Bounds on the charge gap of an acyclic C₁₁H₁₃ radical in the Hubbard model

The molecule is C₁₁H₁₃, with the SMILES [CH2]C(=C)C(C=C)=C(C=C)C=C. Its 11 carbons, numbered in that order, have one π orbital each, and the 10 bonds are 1–2–3, 4–5–6, 7–8–9, 10–11, 2–4, 4–7 and 7–10. The Hamiltonian is H = −t Σ hᵢⱼ + U Σ nᵢ↑nᵢ↓, where hᵢⱼ = Σσ (c†ᵢσ cⱼσ + h.c.) hops along a bond. Here t = 1 and U = 8, so energies are in units of t.

E(N) is the lowest energy of this finite lattice model with N π electrons and any spin. We bound Δ = E(12) + E(10) − 2E(11), the model's ionization energy less its electron affinity.

Bounds are rounded outwards (lower ones down, upper ones up). Differences and percentages come from the printed numbers.

The Hückel levels are ±2.2257, ±1.6018, ±1.1684, ±1, ±0.3395 and 0, so 11 free electrons leave an open shell, with one in the orbital at 0. Atom by atom, the frontier orbital is (0.71, 0, −0.71, 0, 0, 0, 0, 0, 0, 0, 0) at 0. The graph is bipartite, so particle–hole symmetry gives E(12) = E(10) + 8.

energy | N = 10 | N = 11 | N = 12 | second difference
free electrons | −12.6708 | −12.6708 | −12.6708 | 0.0000
least interaction energy | 0 | 0 | 8 | 8
best determinant found (upper bounds) | −3.507 | −2.453 | 4.493 | 5.892
Lanczos vector (upper bounds) | −4.927 | −3.295 | 3.073 | 4.736

The Lanczos vectors have spins 1, 1/2 and 1. To prove Δ > 0, lower bounds on E(10) and E(12) must add up to more than 2×(−3.295) = −6.590. For each N we minimize ⟨H⟩ over moments for which ⟨A†B⟩ is a positive semidefinite matrix and ⟨A†(Σnᵢ − N)⟩ = 0, averaging over the four permutations of the atoms that preserve H, and verify the dual solution in interval arithmetic. For N = 11 every multiplet has a member with total Sᶻ = ½, so that is fixed too. Rung 0 draws A and B from 1, cᵢσ, nᵢ, nᵢ↑nᵢ↓, cᵢ↑cᵢ↓ and the spins Sᵢ, and each later rung adds a family, all together with adjoints, spin-rotated images and i ↔ j.

rung | added | most moments | seconds | E(10) ≥ | E(11) ≥ | E(12) ≥ | Δ ≥ | Δ ≤
0 | – | 269 | 0.9 | −12.671 | −12.671 | −4.671 | −10.752 | 23.488
1 | nᵢ↓cᵢ↑ on the 11 atoms | 362 | 1.0 | −6.441 | −4.183 | 1.559 | 1.708 | 6.512
2 | Sᶻᵢcⱼ↑ + S⁻ᵢcⱼ↓ on the 10 bonds | 656 | 2.7 | −5.633 | −3.658 | 2.367 | 3.324 | 5.462
3 | Sᶻᵢcₖ↑ + S⁻ᵢcₖ↓ on the 12 pairs i, k two bonds apart | 1214 | 7.7 | −5.431 | −3.428 | 2.569 | 3.728 | 5.002
4 | nᵢcⱼ↑ on the 10 bonds | 1777 | 23 | −5.300 | −3.422 | 2.700 | 3.990 | 4.990
5 | c†c and cc on all 55 pairs (the D, Q and G conditions) | 3682 | 116 | −5.290 | −3.412 | 2.710 | 4.010 | 4.970
6 | Sᵢ×Sⱼ on the 10 bonds | 4158 | 126 | −5.287 | −3.395 | 2.713 | 4.016 | 4.936

Rung 1 is the first to prove Δ > 0. By the last, 11 electrons are favoured over both 10 and 12 for every chemical potential between −3.295 + 5.287 = 1.992 and 2.713 + 3.295 = 6.008. Rung 2 shows that the determinants' 5.892 is too high. The last brackets on the three energies are 0.360, 0.100 and 0.360 wide, which makes that on Δ 0.920 wide, or 19% of the trial states' |Δ|.

Rung 4 gives these bounds when it is told less about the sector.

rung 4 with | E(10) ≥ | E(11) ≥ | E(12) ≥ | Δ ≥ | Δ ≤
no condition on Sᶻ | −5.300 | −3.428 | 2.700 | 3.990 | 5.002
only ⟨Σnᵢ⟩ = N | −5.300 | −3.428 | 2.700 | 3.990 | 5.002

These are some of the last rung's uncertified moments, with the symmetry-averaged trial states' in brackets.

moment | N = 10 | N = 11 | N = 12
⟨n₁⟩ | 0.941 (0.965) | 1.000 (1.000) | 1.059 (1.035)
⟨n₂⟩ | 0.870 (0.896) | 1.000 (1.000) | 1.130 (1.104)
⟨n₄⟩ | 0.803 (0.771) | 1.000 (1.000) | 1.197 (1.229)
⟨n₅⟩ | 0.919 (0.914) | 1.000 (1.000) | 1.081 (1.086)
⟨n₆⟩ | 0.963 (0.956) | 1.000 (1.000) | 1.037 (1.044)
⟨n₇⟩ | 0.813 (0.785) | 1.000 (1.000) | 1.187 (1.215)
⟨n₈⟩ | 0.916 (0.916) | 1.000 (1.000) | 1.084 (1.084)
Σ⟨nᵢ↑nᵢ↓⟩ | 0.293 (0.297) | 0.381 (0.368) | 1.293 (1.297)

For other values of U rung 4 gives:

U | E(10) | E(11) | E(12) | Δ ≥ | trial Δ | Δ ≤
1 | [−10.582, −10.538] | [−10.314, −10.287] | [−9.582, −9.538] | 0.410 | 0.498 | 0.552
2 | [−9.105, −8.927] | [−8.454, −8.373] | [−7.105, −6.927] | 0.536 | 0.892 | 1.054
4 | [−7.175, −6.876] | [−5.906, −5.747] | [−3.175, −2.876] | 1.144 | 1.742 | 2.060
16 | [−3.991, −3.641] | [−1.771, −1.718] | [12.009, 12.359] | 11.454 | 12.154 | 12.260